A moment bootstrap for the spinless model with two repulsions on the square lattice with flux π at n = 1/2

Spinless fermions move on an infinite two-dimensional lattice with sites A and B in each cell. Each cell's bonds, with the far end's cell offset in brackets, are of three types:
  α: A–B, B–A(1,0), with t = 1, V = 6
  β: A–A(0,1), with t = 1, V = 6; B–B(0,1), with t = −1, V = 6
  γ (farther pairs): A–B(0,1), B–A(0,1), B–A(1,1), B–A(1,−1), with t = 0, V = 1.5
Each site has eight bonds.

  H = Σ_bonds [−t T_ij + V q_i q_j],

with T_ij = c†_i c_j + h.c. and q_i = n_i − ½. There are n = 1/2 fermions per site, or 1 per cell, and e is the ground-state energy per site. Which families of operators raise the lower bound on e most?

Bounds on e are rounded outwards (lower ones down, upper ones up), and a tiny safety margin can shift even round values. Gaps and percentages come from the rounded bounds.

For any operators O_a, the matrix ⟨O_a† O_b⟩ is positive semidefinite. The expectation values (moments) of a ground state averaged over the symmetries of H, particle–hole included, obey this. So the least energy of all symmetric moments that do, and that have the given density, is a lower bound, which a sum of squares certifies. Symmetries may change signs of c, so within a type a hopping on a bond of opposite t counts with a minus sign. Sites are named by position, so B10 is site B of cell (1,0). The equation of motion
  [c(A11), H] = −[c(B01) + c(A10) + c(B11) + c(A12)] + 1.5 [q(B00) + q(B02) + q(B10) + q(B12)] c(A11) + 6 [q(B01) + q(A10) + q(B11) + q(A12)] c(A11)
suggests which O to try.

Positive density matrices on single bonds, kept throughout, give e ≥ −5.7501. At that optimum the amplitudes g = ⟨c†_i c_j⟩ around a site have Σg² = 4 × 0.500² + 4 × 0.000² ≈ 1.000, above Pauli's limit ⟨n⟩(1 − ⟨n⟩) = 0.500 × 0.500 ≈ 0.250. Operators are taken from windows: those of radius 0 to 2, counted in bonds, around the sites A00 B00 A01 B01 A02 B02 hold 6, 20 and 42 sites. Taking as O every c_i and c†_i in the largest window gives −4.7155. With windows of radius 0, 1 and 2 this bound is −4.9748, −4.7356 and −4.7155.

Upper bounds come from trial states. Uncorrelated sites, filled at random, have energy 0. A Hartree–Fock state in a doubled cell (densities that differ by up to 0.94 on equivalent sites) gives e ≤ −2.4149. Separate strips holding 17/20 of the bonds, in matrix-product states of bond dimension 50, give e ≤ −2.1361. A gap is the distance from a lower bound to −2.4149, relative to the energy 2.4149 gained over the uncorrelated sites.

Each round now tries every remaining family and keeps the best. One-site operators fill the window of radius 2, and the others that of radius 1, which has 55 bonds. Here a pair i, j is a bond; a triple i, j, k is any three connected sites; l is two bonds from i. Adjoints are included. The 7-site ρ is the density matrix of the sites A00 B00 A01 B01 A02 B02 A11. Each entry is the rise of the rounded lower bound, in percent of the distance 2.3006 from −4.7155 to the upper bound, and 0 stands for anything under 0.05.
family | new moments at first | round 1 | round 2
{n_i, c†_i c_j} | 204 | 96.7 | 0.3
c_i c_j | 70 | 42.0 | 0
q_i c_j | 264 | 97.9 | 0.1
q_i q_j | 102 | 65.2 | 0
c_i c_j c_k | 837 | 65.2 | 0
c†_i c_l | 229 | 0 | 0
c_i c_l | 131 | 0 | 0
q_i c_l | 496 | 83.8 | 0.1
7-site ρ | 392 | 99.0 | kept
Most of what q_i c_j offered in round 1 is also supplied by 7-site ρ. Most of what {n_i, c†_i c_j} offered in round 1 is also supplied by 7-site ρ.

In the ladder each row adds to those above it. The last columns are some uncertified means at one optimum. Sums and limits use their unrounded values.
added | moments | largest matrix | seconds for this solve alone | lower bound | gap | T_ij on α | q_i q_j on α | T_ij on β | q_i q_j on β | q_i q_j on γ | Σg² | Pauli's limit
bonds only | 5 | 2 | <0.1 | −5.7501 | 138% | 1.000 | −0.250 | 1.000 | −0.250 | −0.250 | 1.000 | 0.250
c_i | 24 | 42 | <0.1 | −4.7155 | 95% | 0.490 | −0.250 | 0.476 | −0.250 | −0.250 | 0.233 | 0.250
7-site ρ | 416 | 42 | 0.2 | −2.4378 | 0.95% | 0.203 | −0.222 | 0.204 | −0.222 | 0.212 | 0.041 | 0.250
{n_i, c†_i c_j} | 588 | 153 | 0.6 | −2.4312 | 0.67% | 0.191 | −0.225 | 0.190 | −0.224 | 0.215 | 0.036 | 0.250

From the bound −2.4312 after round 2, leaving out 7-site ρ costs 0.0593; {n_i, c†_i c_j} costs 0.0066; c_i costs next to nothing.

The gap 0.0163 of the best bound splits among the terms of H by the difference of their uncertified means (each T as on the first bond of its type):
term | coefficient per site | mean in the bound | in the best trial state | part of the gap
T_ij on α bonds | −1 | 0.19061 | 0.16301 | 0.02760
q_i q_j on α bonds | 6 | −0.22468 | −0.22989 | −0.03126
T_ij on β bonds | −1 | 0.18988 | 0.16301 | 0.02687
q_i q_j on β bonds | 6 | −0.22449 | −0.22989 | −0.03240
q_i q_j on γ bonds | 3 | 0.21478 | 0.22325 | 0.02541
These approximate parts add up to 0.01622.

Result: −2.4312 ≤ e ≤ −2.4149, a gap of 0.67%.